The dipole polarizability of a well with a hard wall, in three dimensions

One particle moves in the 3D continuum with H = −½∇² + V and V = 4r²/(1 − r²)² − 6/(1 − r²) for r < 1, with a hard wall at r = 1. The positive function ψ = (1 − r²)² solves Hψ = Eψ with E = 0, and so is the ground state. For W = r cos θ, bound α = 2⟨Wψ|(H − E)⁻¹|Wψ⟩/⟨ψ|ψ⟩ from both sides, using only averages in ψ. Bounds are rounded outwards. Widths are taken from the printed bounds; other table entries, intermediate steps and diagnostics use unrounded values.

As an exception, percentages come from the printed numbers.

The density ψ² has ⟨r²⟩ = 3/13 and ⟨r⁴⟩ = 1/13. With u = rψ′/ψ, ⟨u²⟩ = 5, ⟨u²r²⟩ = 35/13 and ⟨u²r⁴⟩ = 21/13, and by parts ⟨2urᵏ⟩ = −(k + 3)⟨rᵏ⟩. The angular factor Y = cos θ has mean square 1/3, and −r²∇²Y = 2Y.

For a trial response Fψ, the energy above E is ½⟨|∇F|²⟩, so Hylleraas's principle reads α ≥ ⟨4FW − |∇F|²⟩. With F = f(r)Y this is (1/3)⟨4fr − f′² − 2f²/r²⟩. The best multiple of r gives Kirkwood's α ≥ (1/3)×(6/13)²/3 = 4/169 ≈ 0.02366. Adding r³ gives the matrix [3, 15/13; 15/13, 11/13] and source v = (6/13, 2/13), so f = 3r/17 − r³/17 and α ≥ (1/3)×(16/221) = 16/663 ≈ 0.024132.

From above, take any flow J that carries the induced charge, −∇·(ψ²J) = 2ψ²W. Then ⟨4FW − |∇F|²⟩ = ⟨|J|² − |J − ∇F|²⟩, so α ≤ ⟨|J|²⟩ (Thomson's principle), with no need for a gap. For J = aY r̂ + br∇Y, any a(r) fixes 2b = 2r² + ra′ + (2 + 2u)a, and α ≤ (1/3)⟨a² + 2b²⟩. A purely angular flow gives α ≤ (2/3)⟨r⁴⟩ = 2/39 ≈ 0.05129. For a = c, the bound is (1/6)[4/13 − 2×(18/13)c + Bc²], with B = 4×5 − 6 = 14. At c = 9/91 it is α ≤ 101/3549 ≈ 0.02846. Two terms have B = [14, 80/13; 80/13, 46/13] and the source 3v, so a = 3/17 − 3r²/17 and α ≤ 16/663 ≈ 0.024133.

With n terms on each side (powers 1, 3, 5, 7, … in f, and one lower in a):
n | ms | α ≥ | α ≤ | width/α
1 | 0.5 | 0.0236 | 0.0285 | 20%
2 | 1 | 16/663 | 16/663 | 0

The bounds meet, so J = ∇F and α is exact. Kirkwood's value, 4/169, is 1.9% too low. Read backwards with the last row, Unsöld's α ≤ 2⟨W²⟩/Δ limits the gap Δ from E to this channel's spectrum to at most 6.375.